Be³⁺ in a slit ball: hypervirial bounds

In atomic units, H = −½∇² − 4/r acts in the 3D continuum region r < 0.5, 0 < φ < 2π, with ψ = 0 at r = 0.5 and ψ = 0 on the flat part of the boundary. The wave function is regular at r = 0. Use moments of the density to locate E, the second level with the angular factor (sin θ)^(1/2) sin(φ/2), and its force on the wall at r = R = 0.5, meaning −∂E/∂R at fixed potential. Levels are counted within that sector.

Bounds, including intermediate ones, are rounded outwards (lower ones down, upper ones up). Gaps come from the printed numbers.

With r = ½x and e = ½E, u = r × (radial function) obeys −u″ + Qu = eu, where Q = (3/4)/x² − 4/x. Let ∫u² dx = 1 and w = u′(1)². For g(0) = 0, the commutator with g∂ + ∂g gives ⟨Dg⟩ = g(1)w, where Dg = ½g‴ + 2(e − Q)g′ − Q′g. So
  g = x: w = 2e + 4⟨1/x⟩
  g = x²: w = 4e⟨x⟩ − (3/2)⟨1/x⟩ + 12
  g = x³: w = 6e⟨x²⟩ + 20⟨x⟩
  g = x⁴: w = 8e⟨x³⟩ + (15/2)⟨x⟩ + 28⟨x²⟩
  g = x⁵: w = 10e⟨x⁴⟩ + 24⟨x²⟩ + 36⟨x³⟩
  g = x⁶: w = 12e⟨x⁵⟩ + (105/2)⟨x³⟩ + 44⟨x⁴⟩
  g = x⁷: w = 14e⟨x⁶⟩ + 96⟨x⁴⟩ + 52⟨x⁵⟩
  g = x⁸: w = 16e⟨x⁷⟩ + (315/2)⟨x⁵⟩ + 60⟨x⁶⟩
If Dg > 0 inside and g(1) ≤ 0, the two sides have opposite signs, so no level has that e. Dg is linear in e, so checking two energies excludes all between. The windows below are placed knowing the levels, from local-energy bounds.

g = −11x³ + 52x⁴ − 88x⁵ + 64x⁶ − 17x⁷ has g(1) = 0 and
  x·Dg = e(−66x³ + 416x⁴ − 880x⁵ + 768x⁶ − 238x⁷) + 170x² − 656x³ + 192x⁴ + 1184x⁵ − 884x⁶.
At e = 14 that is 170x² − 1580x³ + 6016x⁴ − 11136x⁵ + 9868x⁶ − 3332x⁷, which stays above 1.3x² on 0 < x < 1, coming closest near x = 0.67.
At e = 21 that is 170x² − 2042x³ + 8928x⁴ − 17296x⁵ + 15244x⁶ − 4998x⁷, which stays above 0.74x² on 0 < x < 1, coming closest near x = 0.78.
This excludes 14 ≤ e ≤ 21.

g = x + 2x² − 428x³ + 2480x⁴ − 5650x⁵ + 6278x⁶ − 3410x⁷ + 727x⁸ has g(1) = 0 and
  x·Dg = e(2x + 8x² − 2568x³ + 19840x⁴ − 56500x⁵ + 75336x⁶ − 47740x⁷ + 11632x⁸) + 1 + 24x + 10040x² − 66160x³ + 126195x⁴ − 51128x⁵ − (125635/2)x⁶ + 43620x⁷.
At e = 24 that is 1 + 72x + 10232x² − 127792x³ + 602355x⁴ − 1407128x⁵ + (3490493/2)x⁶ − 1102140x⁷ + 279168x⁸, which stays above 0.9 on 0 < x < 1, coming closest near x = 0.
At e = 26 that is 1 + 76x + 10248x² − 132928x³ + 642035x⁴ − 1520128x⁵ + (3791837/2)x⁶ − 1197620x⁷ + 302432x⁸, which stays above 0.73 on 0 < x < 1, coming closest near x = 0.27.
This excludes 24 ≤ e ≤ 26.

Local-energy bounds show that the second level is the only one between e = 26 and 65, with the next Δ ≈ 52.9 higher. For each degree of g, linear programs extend chains of excluded windows inwards from those two values until the steps become small, each aimed part of the way to the known level and checked exactly. On what is left, any g with g(1) = 1 puts w between the extremes of Dg.
degree | new windows | e ≥ | e ≤ | gap/Δ | w ≥ | w ≤ | seconds
4 | 0 | 26 | 65 | 0.74 | – | – | 0.05
6 | 0 | 26 | 65 | 0.74 | – | – | 0.07
8 | 0 | 26 | 65 | 0.74 | – | – | 0.1
10 | 5 | 35 | 65 | 0.57 | – | – | 0.3
12 | 15 | 37.7 | 39.2 | 0.028 | 86.5 | 89.4 | 0.6
14 | 18 | 38.469 | 38.529 | 0.0011 | 87.86 | 88.00 | 0.8
16 | 8 | 38.470 | 38.506 | 6.8e-4 | 87.877 | 87.940 | 0.5
The best of these give 76.940 ≤ E ≤ 77.012, and the force w/(2R³) = w/0.25 lies between 351.50 and 351.76.

The eigenfunction has e ≈ 38.50, ⟨1/x⟩ ≈ 2.732, ⟨x⟩ ≈ 0.5197 and ⟨x²⟩ ≈ 0.3357 (uncertified), so the first relation reads w ≈ 77.00 + 10.93 ≈ 87.9.